Two electrons in H₈⁶⁺, with neighbouring nuclei 0.4 bohr apart

Nuclei of charges 1, 1, 1, 1, 1, 1, 1 and 1 are fixed on one and then the other inscribed tetrahedron of a cube of edge 0.4 bohr. In atomic units and in the continuum, an electron has h = −∇²/2 − Σ Zₖ/rₖ. Bound the lowest level E of H = h₁ + h₂ + 1/r₁₂.

Final and intermediate bounds are rounded outwards (lower ones down, upper ones up). Gaps come from the printed bounds.

1. The united atom. Sharing the kinetic energy and the repulsion as 1/8, 1/8, 1/8, 1/8, 1/8, 1/8, 1/8, 1/8 makes H an average of ions of charge 8. Their bare ground state has ⟨r₁₂⟩ = 35/128, so Bazley's projection gives E ≥ −64 + min(128/35, 24) = −2112/35 ≥ −60.35.

2. The two lowest levels e₁ and e₂ of h. With K = (κ² − ∇²)/2, each 1/rₖ is K/κ on e^(−κrₖ) and at most K/(2κ) on its K-orthogonal complement (Coulomb Sturmians). In K's inner product their normalized overlap is S = (1 + κd)e^(−κd) at distance d. So h's nth level is at least −κ²/2 if Σ Zₖ + λₙ ≤ 2κ, where λₙ is the nth largest eigenvalue of SₖₗZₗ.
At κ = 5.40, S is at most 0.3645 (d = 0.4), 0.1912 (d = 0.4√2) and 0.1125 (d = 0.4√3), and λ₁ is at most the largest row sum:
nuclei 1, 2, 3, 4, 5, 6, 7 and 8: 1 + 3·0.3645 + 3·0.1912 + 0.1125 ≤ 2.780
As 8 + 2.780 ≤ 2·5.40, e₁ ≥ −5.40²/2 = −14.58.
At κ = 4.70, S, rounded up by less than 0.001, is 0.440, 0.257 and 0.165, and by interlacing λ₂ is at most the largest absolute row sum after subtracting 0.439 from every S:
nuclei 1, 2, 3, 4, 5, 6, 7 and 8: 0.561 + 3·0.001 + 3·0.183 + 0.275 = 1.388
As 8 + 1.388 ≤ 2·4.70, e₂ ≥ −11.05. Without repulsion, E ≥ −2·14.58 = −29.16.

3. Projecting on the unknown orbital. With Δ = e₂ − e₁, the dipole sum rule limits each coordinate's variance in h's ground state to 1/(2Δ), so ⟨r₁₂⟩ ≤ √(3/Δ) for two electrons in it. Bazley's bound 2e₁ + min(√(Δ/3), Δ) rises with both levels, so their lower bounds may stand in.
E ≥ −2·14.58 + min(√(3.53/3), 3.53) ≥ −28.08.

4. A trial state. Put both electrons in (1 + s)e^(−s) at the centre of charge, with s = 4.5r. Its kinetic energy is (3/14)·4.5², its self-repulsion is (5373/12544)·4.5, and its potential is 4.5·v(s), with v = 1/s − (1/s + 19/14 + 5s/7 + s²/7)e^(−2s).
Charge 8 at distance 0.4√(3/4): s ≤ 1.5589 and v ≥ 0.48838.
So E ≤ (3/7)·4.5² − 9·(8·0.48838) + (5373/12544)·4.5 ≤ −24.55.

Result: −28.08 ≤ E ≤ −24.55. Relative to the trial state's total binding, 24.55, the gaps are 146% (united atom), 18.8% (no repulsion) and 14.4% (sum rule). A Gaussian basis gives e₁ ≈ −13.47 and e₂ ≈ −7.19 (uncertified), with which step 3 would give −25.49.

Second case. Nuclei of charges 1, 1, 1, 1, 1, 1, 1 and 1 are fixed on one and then the other inscribed tetrahedron of a cube of edge 0.6 bohr.

1. The united atom. As in the last case.

2. The two lowest levels e₁ and e₂ of h.
At κ = 4.95, S is at most 0.2037 (d = 0.6), 0.0780 (d = 0.6√2) and 0.0359 (d = 0.6√3), and λ₁ is at most the largest row sum:
nuclei 1, 2, 3, 4, 5, 6, 7 and 8: 1 + 3·0.2037 + 3·0.0780 + 0.0359 = 1.881
As 8 + 1.881 ≤ 2·4.95, e₁ ≥ −4.95²/2 ≥ −12.26.
At κ = 4.69, S, rounded up by less than 0.001, is 0.229, 0.094 and 0.045, and by interlacing λ₂ is at most the largest absolute row sum after subtracting 0.228 from every S:
nuclei 1, 2, 3, 4, 5, 6, 7 and 8: 0.772 + 3·0.001 + 3·0.135 + 0.184 = 1.364
As 8 + 1.364 ≤ 2·4.69, e₂ ≥ −11.00. Without repulsion, E ≥ −2·12.26 = −24.52.

3. Projecting on the unknown orbital.
E ≥ −2·12.26 + min(√(1.26/3), 1.26) ≥ −23.88.

4. A trial state. Put both electrons in (1 + s)e^(−s) at the centre of charge, with s = 3.5r. Its kinetic energy is (3/14)·3.5², its self-repulsion is (5373/12544)·3.5, and its potential is 3.5·v(s), with v = 1/s − (1/s + 19/14 + 5s/7 + s²/7)e^(−2s).
Charge 8 at distance 0.6√(3/4): s ≤ 1.8187 and v ≥ 0.45302.
So E ≤ (3/7)·3.5² − 7·(8·0.45302) + (5373/12544)·3.5 ≤ −18.61.

Result: −23.88 ≤ E ≤ −18.61. Relative to the trial state's total binding, 18.61, the gaps are 224% (united atom), 31.8% (no repulsion) and 28.3% (sum rule). A Gaussian basis gives e₁ ≈ −10.28 and e₂ ≈ −6.40 (uncertified), with which step 3 would give −19.42.

Third case. Nuclei of charges 1, 1, 1, 1, 1, 1, 1 and 1 are fixed on one and then the other inscribed tetrahedron of a cube of edge 0.8 bohr.

1. The united atom. As in the last case.

2. The two lowest levels e₁ and e₂ of h.
At κ = 4.72, S is at most 0.1095 (d = 0.8), 0.0305 (d = 0.8√2) and 0.0109 (d = 0.8√3), and λ₁ is at most the largest row sum:
nuclei 1, 2, 3, 4, 5, 6, 7 and 8: 1 + 3·0.1095 + 3·0.0305 + 0.0109 ≤ 1.431
As 8 + 1.431 ≤ 2·4.72, e₁ ≥ −4.72²/2 ≥ −11.14.
At κ = 4.62, S, rounded up by less than 0.001, is 0.117, 0.034 and 0.013, and by interlacing λ₂ is at most the largest absolute row sum after subtracting 0.116 from every S:
nuclei 1, 2, 3, 4, 5, 6, 7 and 8: 0.884 + 3·0.001 + 3·0.083 + 0.104 = 1.24
As 8 + 1.24 ≤ 2·4.62, e₂ ≥ −10.68. Without repulsion, E ≥ −2·11.14 = −22.28.

3. Projecting on the unknown orbital.
E ≥ −2·11.14 + min(√(0.46/3), 0.46) ≥ −21.89.

4. A trial state. Put both electrons in (1 + s)e^(−s) at the centre of charge, with s = 2.8r. Its kinetic energy is (3/14)·2.8², its self-repulsion is (5373/12544)·2.8, and its potential is 2.8·v(s), with v = 1/s − (1/s + 19/14 + 5s/7 + s²/7)e^(−2s).
Charge 8 at distance 0.8√(3/4): s ≤ 1.9399 and v ≥ 0.43708.
So E ≤ (3/7)·2.8² − 5.6·(8·0.43708) + (5373/12544)·2.8 ≤ −15.02.

Result: −21.89 ≤ E ≤ −15.02. Relative to the trial state's total binding, 15.02, the gaps are 302% (united atom), 48.3% (no repulsion) and 45.7% (sum rule). A Gaussian basis gives e₁ ≈ −8.34 and e₂ ≈ −5.70 (uncertified), with which step 3 would give −15.74.